Exactly solvable pieces for the mixed-spin (1, 3/2) Heisenberg model on the rhombus-decorated square lattice

Spins 1 (A sites) and 3/2 (B sites) sit on the infinite square lattice with every bond replaced by two paths of two bonds. Its 2D cell has five sites (A, B1 to B4), and B1(0,1) is B1 shifted by (0,1) cells. Each cell's eight bonds are equivalent, with J = 1: A–B1, A–B1(0,1), A–B2, A–B2(1,0), A–B3, A–B3(−1,0), A–B4, A–B4(0,1).
H = Σ J Sᵢ·Sⱼ counts each bond once, with ħ = 1. Bound the ground-state energy per site, e.

Decimal bounds are rounded outwards (lower ones down, upper ones up). Gaps and percentages come from the printed numbers.

Let c be the mean of ⟨S·S⟩ over the bonds. There are 8/5 bonds per site, so e = (8/5)c. An operator inequality on a small piece, averaged over its symmetry copies, constrains c in any state. Minimizing e under such constraints gives a lower bound. A piece's sites are numbered as listed, and a sum of spins shares its letter with its quantum number.

Single bonds allow −5/2 ≤ c ≤ 3/2 for spins 1 and 3/2, so e ≥ −4, with the optimum c = −5/2.

Stars.
(a) On the eight-arm star {A, B1, B2, B3, B4, B1(0,1), B2(1,0), B3(−1,0), B4(0,1)}, K = S₂+…+S₉ and T = S₁+K give S₁·K = (1/2)T(T+1) − (1/2)K(K+1) − 1, with minimum −13 at (K, T) = (12, 11) (next −12 at (11, 10), then −11 at (10, 9)). Its eight bonds give 8c ≥ −13, which the last optimum's −20 violates.
By (a), e = (1/5)(8c) ≥ −13/5, now at c = −13/8.

Complete multipartite pieces.
(b) On the square {A, A(1,0), B3, B2(1,0)} (opposite corners first), K = S₁+S₂, L = S₃+S₄ and T = K+L give K·L = (1/2)T(T+1) − (1/2)L(L+1) − (1/2)K(K+1), with minimum −8 at (K, L, T) = (2, 3, 1) (next −6 at (2, 2, 0) and (2, 3, 2)). Its four bonds give 4c ≥ −8, which the last optimum's −13/2 satisfies.
They gain nothing, as c = −13/8 still satisfies the one inequality kept for these pieces.

Trial states give upper bounds.
Put B1, B2, B3 and B4 down and A up in every cell. Then 8 of 8 bonds are antiparallel, so c = −3/2 and e ≤ −12/5 = −2.4.
On each antiparallel bond, with i up and j down, now apply exp(−2iθ SˣᵢSʸⱼ), and write s = sin θ, u = cos θ. These gates commute, and a partner of spin S shortens a site's mean spin by u^(2S). Summing 2S over a site's partners gives m = 24 (A) and 4 (B1, B2, B3, B4). With g = uᵐ⁻¹, a gated bond's ⟨S·S⟩ is multiplied by gᵢgⱼ + s(gᵢ + gⱼ):
  c = −(3/2)u²⁶ − (3/2)su³ − (3/2)su²³
At s = 0.07, c ≈ −1.61067 and e ≤ −2.5770.

Each row keeps the pieces above it, except in the last column. Gaps run from the exact fractions above to the −2.5770 of the gated state, relative to its magnitude.
pieces added | inequalities kept for these pieces (the strongest for each left side) | e ≥ | gap | e ≥ from these and single bonds
single bonds | 2 | −4.0000 | 55% | −4.0000
stars | 1 | −2.6000 | 0.89% | −2.6000
complete multipartite pieces | 1 | −2.6000 | 0.89% | −3.2000
The last column also rests on:
  for complete multipartite pieces, e = (2/5)(4c) ≥ −16/5

So −2.6000 ≤ e ≤ −2.5770.